Three protons and four neutrons in the 0g9/2 shell with a delta force: bounds on the lowest T = 1/2 level

Three protons and four neutrons occupy one j = 9/2 orbit, a finite basis of 20 states, as in the simplest model of ⁸⁷Tc on a ⁸⁰Zr core. In MeV,
H = −2 n₀ − 2.06 n₁ − 0.48 n₂ − 0.9 n₃ − 0.25 n₄ − 0.73 n₅ − 0.15 n₆ − 0.8 n₇ − 0.08 n₈ − 1.45 n₉,
where n_J counts the pairs of angular momentum J = 0, …, 9 (isospin 1 for even J, 0 for odd). The pair energies are those of an attractive contact force whose spin-triplet strength is 2 times its singlet strength, scaled and rounded. Bound E, the lowest of the 805 levels with isospin T = 1/2 and any total spin I.

Bounds are rounded outwards (lower ones down, upper ones up), and the certificate's collected terms down. Gaps and percentages come from the printed numbers.

⟨H⟩ depends only on the mean n_J ≥ 0, so minimizing it under any conditions that every state obeys bounds E from below. There are 7·6/2 = 21 pairs, so E ≥ 21·(−2.06) = −43.26. Written as a sum over pairs, T² fixes Y = n₀ + n₂ + n₄ + n₆ + n₈ at T(T + 1)/2 + 3·7·5/8 = 27/2. These sum rules give −42.45, at n₀ = 27/2 and n₁ = 15/2.

The square of the rank-k multipole operator (k = 1, …, 9) can't be negative. Recoupled into pairs, it is G_k = 7 + 2 Σ R_k(J) n_J ≥ 0, with R_k(J) = −10(−1)^J{9/2 9/2 J; 9/2 9/2 k} (a 6j symbol). The isovector one (k ≥ 1) is G′_k = 21 + 2 (Σ_(J even) − 3 Σ_(J odd)) R_k(J) n_J ≥ 0. The SO(5) quasi-spin Casimir gives n₀ = [(7 − v)(19 − v)/4 + t(t + 1) − 3/4]/10 at seniority v and reduced isospin t. State counting allows (v, t) = (1, 1/2), (3, 3/2), (3, 1/2), (5, 3/2), (5, 1/2) and (7, 1/2), with n₀ = 27/10, 19/10, 8/5, 1, 7/10 and 0, so n₀ ≤ 27/10.

Of these 19 inequalities the minimum violates eight. Each step imposes the violated one that raises the bound most. Only the closest runners-up are named, and bounds come from the unrounded minima.
1. Imposing n₀ ≤ 27/10 gives E ≥ −26.04, at n₀ = 27/10, n₁ = 15/2 and n₂ = 54/5. In its place, G₅ (which was −26) would give −27.17, G₃ (which was −31) would give −28.16 and G′₉ (which was −43) would give −32.27.
2. G₁ = 7 − (198 n₀ + 190 n₁ + 174 n₂ + 150 n₃ + 118 n₄ + 78 n₅ + 30 n₆ − 26 n₇ − 90 n₈ − 162 n₉)/99 is −31.8 there. Imposing G₁ ≥ 0 gives E ≥ −21.21, at n₀ = 27/10, n₁ ≈ 6.66, n₈ = 54/5 and n₉ ≈ 0.837. In its place, G′₉ (which was −33) would give −21.94, G₃ (which was −17) would give −23.26 and G′₄ (which was −0.091) would give −26.02.
3. G₃ = 7 − (6006 n₀ + 4550 n₁ + 2093 n₂ − 555 n₃ − 2429 n₄ − 2709 n₅ − 1120 n₆ + 1568 n₇ + 2940 n₈ − 1764 n₉)/3003 is −18.6 there. Imposing G₃ ≥ 0 gives E ≥ −20.51, at n₀ = 27/10, n₂ ≈ 8.12, n₆ = 1.685, n₈ ≈ 0.997 and n₉ = 15/2. In its place, G′₉ (which was −17) would give −20.83.
4. G′₁ = 21 − (198 n₀ − 570 n₁ + 174 n₂ − 450 n₃ + 118 n₄ − 234 n₅ + 30 n₆ + 78 n₇ − 90 n₈ + 486 n₉)/99 is −35.1 there. Imposing G′₁ ≥ 0 gives E ≥ −20.14, at n₀ = 27/10, n₁ ≈ 2.47, n₂ ≈ 2.56, n₆ ≈ 6.68, n₈ ≈ 1.56 and n₉ ≈ 5.03. In its place, G₉ (which was −7.3) would give −20.24.
5. G₅ = 7 − (858 n₀ + 338 n₁ − 247 n₂ − 387 n₃ − 17 n₄ + 339 n₅ + 104 n₆ − 376 n₇ + 204 n₈ − 36 n₉)/429 is −0.81 there. Imposing G₅ ≥ 0 gives E ≥ −19.76, at n₀ ≈ 2.424, n₁ ≈ 2.467, n₂ ≈ 2.995, n₆ ≈ 6.382, n₈ ≈ 1.699 and n₉ ≈ 5.033. In its place, G′₂ (which was −6.8) would give −19.80.
6. G′₂ = 21 + (66 n₀ − 174 n₁ + 43 n₂ − 69 n₃ + n₄ + 57 n₅ − 32 n₆ + 96 n₇ − 12 n₈ − 108 n₉)/33 is −6.54 there. Imposing G′₂ ≥ 0 gives E ≥ −19.65, at n₀ = 27/10, n₁ ≈ 2.11, n₂ ≈ 1.69, n₃ ≈ 0.327, n₄ ≈ 4.95, n₇ ≈ 0.182, n₈ ≈ 4.16 and n₉ ≈ 4.88.
Now all 19 hold. For a certificate, subtract the conditions with rounded multipliers, collect terms, and give all 21 pairs the lowest coefficient:
H ≥ H − 0.3292 (27/10 − n₀) − 0.2482 G₁ − 0.2088 G₃ − 0.1099 G′₁ − 0.3447 G₅ − 0.0803 G′₂ − 1.197 (Y − 27/2)
≥ 5.6645 − 1.2052 n₀ − 1.2051 n₁ − 1.2052 n₂ − 1.2052 n₃ − 1.2052 n₄ − 0.8489 n₅ − 1.1550 n₆ − 1.2053 n₇ − 1.2051 n₈ − 1.2055 n₉
≥ 5.6645 − 21·1.2055 ≥ −19.66. The unrounded certificate, which isn't printed, proves the stronger −19.65.
Leaving out one group at a time, the linear program falls to −20.26 without the odd-rank G_k, to −20.24 without the G′_k and to −19.70 without seniority, and can spare the even-rank G_k.

Trial states in this sector bound E from above. The one of seniority 1, with n_J ≈ 2.70, 0.41, 1.23, 0.95, 2.21, 1.50, 3.19, 2.05, 4.17, 2.59, gives E ≤ −15.54. The best T = 1/2 vector in 1,519 determinants (70 ms), with n_J ≈ 2.31, 0.91, 1.93, 0.77, 2.53, 0.99, 2.80, 1.40, 3.94, 3.43, gives E ≤ −16.27. The best vector's excess of 3.39 MeV over −19.66 comes from the certificate's terms (multiplier times value in the unrounded state), led by 0.0803·12.2 for G′₂ (29%), 0.1099·5.87 for G′₁ (19%), 0.3447·1.76 for G₅ (18%), 0.3566·0.993 for n₅ (10%) and 0.2088·1.23 for G₃ (8%).

For O of the form a†a†a† (T1) or a†a†a (T2), the three-body terms of O†O + OO† ≥ 0 cancel, which leaves 49 matrix conditions on the n_J, of size ≤ 10. Step 6 violates 20, above all T2 at rank 5/2 and isospin 1/2. That one implies −36 n₀ − 77 n₁ + 77 n₂ + 11 n₃ + 12 n₄ + 56 n₅ − 5 n₆ + 96 n₇ − 7 n₈ − 24 n₉ ≥ 0, where step 6 has −195, and this cut alone gives −18.57. With all 49, a minimum (uncertified) has n_J ≈ 2.63, 1.23, 2.16, 0.58, 2.42, 0.76, 2.74, 1.10, 3.54, 3.82.
conditions | E ≥ | gap | time
sum rules | −42.45 | 514% | <1 ms
linear program | −19.65 | 66% | 4 ms
+ T1 | −19.65 | 66% | 40 ms
+ T2 | −17.66 | 27% | 0.1 s
Gaps to the upper bound are shares of the 5.09 MeV of binding below −11.18, the mean energy of all T = 1/2 states. So −17.66 ≤ E ≤ −16.27 MeV, with the lower bound from the T2 row, whose own certificate isn't printed.

With three protons, other numbers of neutrons and the least isospin that each allows, the two lower bounds and the upper one are:
neutrons | levels | linear program | + T1, T2 | E ≤
2 | 210 | −11.69 | −11.00 | −9.65
3 | 294 | −15.48 | −14.20 | −12.63
4 | 805 | −19.65 | −17.66 | −16.27
5 | 1,204 | −22.53 | −20.44 | −18.39
6 | 1,163 | −26.17 | −23.44 | −21.99
The second difference E(3) + E(5) − 2E(4) is therefore between −2.10 and 4.30 MeV. Its sign is left open.